Spin conditions in density-matrix bounds: the nitrosonium ion (NO⁺) at 2.1 Å, (6e, 6o)

The bond is stretched from 1.06 to 2.1 Å. H is the Coulomb Hamiltonian of 6 electrons in the 6 natural orbitals of a CASSCF/cc-pVDZ solution, averaged equally over ³A₁ and ¹A₁, with 4 inner orbitals (4 a₁) kept full. This finite model is defined by its integrals in double precision, and its lower bounds say nothing about the continuum.

Orbitals (C2v labels; main atomic weights):
1 (a₁): σ; O 2p 67%, N 2p 29%
2 (b₁), 3 (b₂): π; O 2p 54%, N 2p 46%
4 (b₁), 5 (b₂): π*; N 2p 54%, O 2p 45%
6 (a₁): σ*; N 2p 67%, O 2p 28%

The determinant Φ with occupations |212100⟩ and unpaired spins up lies at −128.3822 hartree. E is H's lowest triplet eigenvalue, in millihartree (mEh) from there, and −E will be called the correlation energy. How much does each way of imposing the spin tighten the lower bound, and can the bounds order the triplet and the singlet of this H?

Energy bounds are rounded outwards (lower ones down, upper ones up). The gaps and percentages that follow come from the printed numbers.

⟨H⟩ is linear in the one- and two-electron density matrices (the moments), so its minimum under conditions that every state obeys is a lower bound, here certified in interval arithmetic. The minimizing moments are called the optimum. With annihilators a, occupations n = a†a and their total N, ⟨B†B⟩ ≥ 0 for any linear combination B of monomials aa (D), a†a† (Q) or a†a (G). For aaa (T1) or a†aa (T2), the three-electron terms cancel in ⟨B†B + BB†⟩ ≥ 0. T2′ is ⟨B†B + CC†⟩ ≥ 0, where C is of type a†aa and B adds single annihilators to it.

Full CI (45 ³A₁ functions) gives a state Ψ with the leading weights |212100⟩ 0.241, |221010⟩ 0.241, |201210⟩ 0.138, |210120⟩ 0.138, |111111⟩ 0.067, |122001⟩ 0.033 and occupations 1.672, 1.131, 1.131, 0.869, 0.869, 0.328. With such a weight, Φ may lie well above the Hartree–Fock determinant, which would make relative gaps look smaller. Ψ proves E ≤ −385.31 and is numerically exact, so a lower bound's gap to that is its own slack. The lowest singlet (¹A₁, led by |222000⟩ 0.249, |211110⟩ 0.171) is at most −392.01, the lowest quintet (⁵A₁, led by |211110⟩ 0.724, |011112⟩ 0.078) is at most −370.3 and the lowest septet (⁷A₁, led by |111111⟩ 1.00) is at most −311.6.

With only ⟨X(N − 6)⟩ = 0, for X = 1 or a†a, every spin is admitted. ⟨X(S_z − 1)⟩ = 0 admits every S ≥ 1. ⟨S²⟩ = 2 on spin-averaged moments admits mixtures, such as 2/3 singlet and 1/3 quintet (2/3×0 + 1/3×6 = 2). Those trial states give 2/3×(−392.01) + 1/3×(−370.3) ≈ −384.8, which is close to E. One can also fix ⟨S²⟩ together with any S_z of the triplet. In the top component, S_z = 1, which is Ψ's and has 4 ↑ and 2 ↓ electrons, ⟨S₋S₊⟩ = 2 − 1×2 = 0, so ⟨XS₊⟩ = 0 as well.

Lower bounds on E, with gaps over the correlation energy:
imposed | moments | DQG | DQG+T1 | DQG+T1+T2′ | seconds | ⟨S²⟩ at DQG
no spin | 120 | −426.0 (11%) | −420.2 (9.1%) | −406.6 (5.5%) | 0.03/0.06/0.2 | 0.01
S², averaged | 120 | −424.1 (10%) | −415.2 (7.8%) | −403.12 (4.6%) | 0.05/0.07/0.2 | 2.00
S_z = 1 alone | 276 | −412.9 (7.2%) | −407.7 (5.8%) | −397.65 (3.2%) | 0.1/0.2/1.2 | 2.35
S², S_z = 0 | 276 | −424.1 (10%) | −415.1 (7.7%) | −403.03 (4.6%) | 0.1/0.2/1.1 | 2.00
S², S_z = 1, S₊ | 276 | −412.4 (7.0%) | −407.4 (5.7%) | −397.59 (3.2%) | 0.1/0.2/1.2 | 2.00

The top component closes 30% of the averaged DQG gap.

With S_z = 1 alone, the DQG optimum breaks ⟨XS₊⟩ = 0 for X = a†₅↓a₅↑.
term of XS₊ | Ψ | that optimum
a†₁↑a†₅↓a₅↑a₁↓ | −0.003 | 0.018
a†₂↑a†₅↓a₅↑a₂↓ | −0.002 | −0.003
a†₃↑a†₅↓a₅↑a₃↓ | 0.003 | 0.014
a†₄↑a†₅↓a₅↑a₄↓ | −0.002 | 0.022
n₅↓ − n₅↑n₅↓ | 0.019 | 0.039
a†₅↓a†₆↑a₆↓a₅↑ | −0.014 | −0.009
sum | 0.001 (0 before rounding) | 0.081

Even in the top component, the DQG optimum violates T1, for example on orbitals 1 [σ], 2 [π], 4 [π*] and 6 [σ*]. Take B₁ = a₄↑a₁↓a₁↑ and B₂ = a₆↑a₂↓a₁↑ (braces are anticommutators).
rounded mean of | Ψ | DQG
{B₁†, B₁} = n₁↑n₁↓n₄↑ + (1−n₁↑)(1−n₁↓)(1−n₄↑) = 1 − n₁↑ − n₁↓ − n₄↑ + n₁↑n₁↓ + n₁↑n₄↑ + n₁↓n₄↑ | 0.542 | 0.506
{B₂†, B₂} = n₁↑n₂↓n₆↑ + (1−n₁↑)(1−n₂↓)(1−n₆↑) | 0.091 | 0.046
{B₁†, B₂} = [n₁↑ + (1−n₁↑)]a†₁↓a†₄↑a₆↑a₂↓ = a†₁↓a†₄↑a₆↑a₂↓ | 0.210 | 0.185
In the last column the cross term's size exceeds the Cauchy–Schwarz limit √(0.506×0.046) = 0.153. For B = B₁ − 3B₂, ⟨B†B + BB†⟩ = 0.506 + 9×0.046 − 6×0.185 = −0.190, against 0.101 in Ψ. Alone, this 2×2 block gains next to nothing.

There too, the DQG optimum violates T2, for example on orbitals 1 [σ], 2 [π], 4 [π*] and 6 [σ*]. Take B₁ = a†₁↑a₄↓a₂↑ and B₂ = a†₆↑a₄↓a₂↑.
rounded mean of | Ψ | DQG
{B₁†, B₁} = (1−n₁↑)n₂↑n₄↓ + n₁↑(1−n₂↑)(1−n₄↓) = n₁↑ − n₁↑n₂↑ − n₁↑n₄↓ + n₂↑n₄↓ | 0.008 | 0.011
{B₂†, B₂} = n₂↑n₄↓(1−n₆↑) + (1−n₂↑)(1−n₄↓)n₆↑ | 0.002 | −0.003
{B₁†, B₂} = −[n₂↑n₄↓ − (1−n₂↑)(1−n₄↓)]a†₆↑a₁↑ = (1 − n₂↑ − n₄↓)a†₆↑a₁↑ | 0.000 | 0.014
The last column's −0.003 for B₂ is already impossible, and the cross term makes it worse. For B = B₁ − B₂, ⟨B†B + BB†⟩ = 0.011 − 0.003 − 2×0.014 = −0.020, against 0.010 in Ψ. Alone, this 2×2 block gains next to nothing.

With averaged moments, the DQG optimum violates T1, for example on orbitals 1 [σ], 4 [π*] and 6 [σ*]. Take B₁ = a₆↑a₄↓a₁↑ and B₂ = a₆↑a₄↑a₁↓.
rounded mean of | averaged Ψ | DQG
{B₁†, B₁} = n₁↑n₄↓n₆↑ + (1−n₁↑)(1−n₄↓)(1−n₆↑) = 1 − n₁↑ − n₄↓ − n₆↑ + n₁↑n₄↓ + n₁↑n₆↑ + n₄↓n₆↑ | 0.060 | 0.013
{B₂†, B₂} = n₁↓n₄↑n₆↑ + (1−n₁↓)(1−n₄↑)(1−n₆↑) | 0.023 | −0.001
{B₁†, B₂} = [n₆↑ + (1−n₆↑)]a†₁↑a†₄↓a₄↑a₁↓ = a†₁↑a†₄↓a₄↑a₁↓ | −0.005 | 0.026
The last column's −0.001 for B₂ is already impossible, and the cross term makes it worse. For B = B₁ − B₂, ⟨B†B + BB†⟩ = 0.013 − 0.001 − 2×0.026 = −0.040, against 0.093 in the averaged Ψ.

The singlet is bounded with averaged moments and ⟨S²⟩ = 0. With the top component's bounds and the two trial energies, that encloses its height above the triplet.
conditions | singlet ≥ | at least | at most
DQG | −425.9 | −425.9 − (−385.31) = −40.59 | −392.01 − (−412.4) = 20.39
DQG+T1 | −418.4 | −418.4 − (−385.31) = −33.09 | −392.01 − (−407.4) = 15.39
DQG+T1+T2′ | −406.58 | −406.58 − (−385.31) = −21.27 | −392.01 − (−397.59) = 5.58
No rung decides the order.